Choosing moments to bound the energy of a seven-site cluster with 12 bonds in the attractive Hubbard model

The seven sites have one orbital each, and the 12 bonds are 1–2–…–7, 1–4, 1–5, 2–4, 2–5, 2–7 and 3–5. The Hamiltonian is H = −t Σ hᵢⱼ + Σ εᵢnᵢ + U Σ nᵢ↑nᵢ↓, where hᵢⱼ = Σσ (c†ᵢσ cⱼσ + h.c.) hops along a bond. Here t = 1 and U = −6, so energies are in units of t. The site energy εᵢ is 1 on site 4, and 0 elsewhere.

E₀ is the lowest energy of this finite lattice model with seven electrons. Which of 10 families of constraints raise a lower bound on it most cheaply?

Bounds are rounded outwards (lower ones down, upper ones up), and in the table of candidates, shares between 1.5% and 2% are rounded down. Unless stated otherwise, gaps and percentages come from the printed numbers.

The one-electron levels are −3.646, −1, 0 (twice), 1.646 and 2 (twice), so seven free electrons leave an open shell, with three in the two orbitals at 0, at a total of −9.29. With the interaction, the best determinant found gives E₀ ≤ −22.532, and a Lanczos vector of spin 1/2 over 1225 determinants gives E₀ ≤ −23.250. Their difference, 0.718, serves as the correlation energy.

A ground state chosen with total Sᶻ = ½ makes the matrix ⟨A†B⟩ positive semidefinite for A, B in any list of operators, and has ⟨A†(Σnᵢ − 7)⟩ = ⟨A†(Sᶻ − ½)⟩ = 0, so the least ⟨H⟩ under these conditions is a lower bound. The first list has 1, cᵢσ, nᵢ, nᵢ↑nᵢ↓, cᵢ↑cᵢ↓, the spins Sᵢ and their adjoints. Averaging over the four permutations of the sites that preserve H leaves 133 unknown moments, and the bound is −27.292, which up to rounding is the free value plus U for three pairs. No state has the optimal moments found. They make site 4 empty, single and double with probabilities p₀ = 0.810, p₁ = 0.000 and p₂ = 0.190, for which Cauchy–Schwarz limits √(⟨h₁₄⟩² + ⟨h₂₄⟩² + ⟨h₃₄⟩² + ⟨h₄₅⟩²) to √(8p₁)(√p₀ + √p₂) = 0.00, yet they have √(0.762² + 0.756² + 0.762² + 0.756²) = 1.52.

At site 1 the equations of motion are
  [c₁↑, H] = −c₂↑ − c₄↑ − c₅↑ − 6n₁↓c₁↑,
  [n₁↓c₁↑, H] = −6n₁↓c₁↑ − (n₁↓c₂↑ − S⁻₁c₂↓ + c†₂↓c₁↑c₁↓) − (n₁↓c₄↑ − S⁻₁c₄↓ + c†₄↓c₁↑c₁↓) − (n₁↓c₅↑ − S⁻₁c₅↓ + c†₅↓c₁↑c₁↓).
They suggest some of these 10 candidates, each taken together with adjoints, spin-rotated images and i ↔ j:
- Hubbard operators: nᵢ↓cᵢ↑ on the 7 sites
- bond hops: c†ᵢσ cⱼσ′ on the 12 bonds
- bond pairs: cᵢσ cⱼσ′ on the 12 bonds
- spin-dressed electrons: Sᶻᵢcⱼ↑ + S⁻ᵢcⱼ↓ on the 12 bonds
- pair-dressed holes: c†ⱼ↓cᵢ↑cᵢ↓ on the 12 bonds
- spin twists: Sᵢ×Sⱼ on the 12 bonds
- distant spin dressings: Sᶻᵢcₖ↑ + S⁻ᵢcₖ↓ on the 9 pairs i, k two bonds apart
- distant charge dressings: nᵢcₖ↑ on the 9 pairs i, k two bonds apart
- three-site density matrices: ρ ⪰ 0 on the 20 connected triples
- stationarity conditions: ⟨[H, A†B]⟩ = 0, true of any eigenstate, for A and B of the form cᵢ↑ or nᵢ↓cᵢ↑

Each round tries every candidate left. The table gives the share of the remaining gap that it closes, and in brackets the moments that it adds. Of those that close at least 2% and a third of the round's largest share, the best per added moment is kept. A row ends when its family is kept. We stop after six rounds. Figures for sets whose bounds aren't printed use unrounded values.

candidate | round 1 | round 2 | round 3 | round 4 | round 5 | round 6
Hubbard operators | 71% (54)
bond hops | 68% (350) | 18% (330) | 19% (268) | 15% (192)
bond pairs | 0% (194) | 0% (174) | 21% (116)
spin-dressed electrons | 40% (289) | 13% (325) | 17% (477) | 14% (442) | 12% (412) | 15% (584)
pair-dressed holes | 0% (236) | 27% (296)
spin twists | 0% (72) | 0% (72) | 0.4% (72) | 1% (72) | 1% (232) | 1% (232)
distant spin dressings | 0.1% (178) | 10% (211) | 6% (384) | 3% (384) | 6% (341) | 7% (424)
distant charge dressings | 0% (165) | 16% (195) | 18% (353) | 13% (353) | 15% (313)
three-site density matrices | 68% (1263) | 54% (1209) | 50% (1025) | 38% (977) | 33% (897) | 34% (847)
stationarity conditions | 0% (62) | 2% (47) | 1.8% (47) | 2% (28) | 5% (24) | 5% (24)

round | added | moments | largest block | seconds for the kept set | E₀ ≥ | gap/correlation energy
1 | Hubbard operators | 187 | 11 | 0.08 | −24.436 | 165%
2 | pair-dressed holes | 483 | 18 | 0.3 | −24.113 | 120%
3 | bond pairs | 599 | 18 | 0.4 | −23.934 | 95%
4 | bond hops | 791 | 31 | 0.8 | −23.834 | 81%
5 | distant charge dressings | 1104 | 31 | 1.4 | −23.747 | 69%
6 | three-site density matrices | 1951 | 31 | 6.2 | −23.578 | 46%

The pair-dressed holes work together with the Hubbard operators: they raise the bound by under 0.001 in round 1, but by 0.323 in round 2. Once the Hubbard operators are in, the gain from bond hops falls from 2.764 to 0.212. Leaving one family out of the final set multiplies its gap by 1.76 (Hubbard operators), 1.28 (pair-dressed holes), 1.01 (bond pairs), 1.08 (bond hops), 1.19 (distant charge dressings) and 1.52 (three-site density matrices).

Here are some uncertified moments of the optima found, beside the symmetry-averaged trial state's. Spin correlations are left out where the energy needn't fix them yet.

moment | round 1 | round 2 | round 6 | trial state
⟨n₁⟩ | 1.144 | 1.155 | 1.226 | 1.468
⟨n₂⟩ | 0.873 | 0.872 | 0.819 | 0.737
⟨n₄⟩ | 0.238 | 0.235 | 0.211 | 0.192
⟨n₆⟩ | 1.364 | 1.355 | 1.349 | 1.200
⟨n₁↑n₁↓⟩ | 0.492 | 0.488 | 0.506 | 0.644
⟨n₂↑n₂↓⟩ | 0.315 | 0.299 | 0.267 | 0.211
⟨n₄↑n₄↓⟩ | 0.038 | 0.038 | 0.030 | 0.026
⟨n₆↑n₆↓⟩ | 0.563 | 0.566 | 0.566 | 0.456
⟨h₁₂⟩ | 0.675 | 0.681 | 0.634 | 0.654
⟨h₁₄⟩ | 0.602 | 0.551 | 0.523 | 0.535
⟨h₂₄⟩ | 0.550 | 0.575 | 0.553 | 0.504
⟨h₂₅⟩ | 0.444 | 0.388 | 0.435 | 0.441
⟨h₂₇⟩ | 0.823 | 0.826 | 0.823 | 0.713
⟨h₆₇⟩ | 0.921 | 0.870 | 0.771 | 0.994
⟨S₁·S₂⟩ | – | – | −0.018 | −0.025
⟨S₁·S₄⟩ | – | – | −0.018 | −0.022
⟨S₂·S₄⟩ | – | – | −0.019 | −0.018
⟨S₂·S₅⟩ | – | – | −0.0005 | −0.006
⟨S₂·S₇⟩ | – | – | −0.032 | −0.019
⟨S₆·S₇⟩ | – | – | −0.031 | −0.035

With the multipliers checked in interval arithmetic, the families kept give −23.578 ≤ E₀ ≤ −23.250. For other values of U, here is the bracket with the first list and Hubbard operators, and the share of it that one more family closes.

U | −8 | −2 | 1 | 2 | 4 | 8 | 16
E₀ ≤ | −28.748 | −13.431 | −7.568 | −6.046 | −3.741 | −1.733 | −0.472
E₀ ≥ | −30.063 | −13.822 | −7.719 | −6.525 | −4.850 | −3.085 | −1.486
bond hops | 16% | 34% | 31% | 26% | 20% | 25% | 28%
bond pairs | 0% | 0% | 0% | 0% | 0.4% | 2% | 4%
spin-dressed electrons | 13% | 26% | 63% | 61% | 62% | 74% | 84%
pair-dressed holes | 29% | 36% | 29% | 13% | 7% | 5% | 5%
spin twists | 0% | 0% | 0% | 0% | 0% | 0% | 0%
distant spin dressings | 9% | 22% | 53% | 40% | 22% | 10% | 5%
distant charge dressings | 15% | 24% | 8% | 9% | 4% | 2% | 1%
three-site density matrices | 57% | 60% | 54% | 57% | 51% | 56% | 64%
stationarity conditions | 3% | 1% | 0.5% | 1% | 0.3% | 0.1% | 0.2%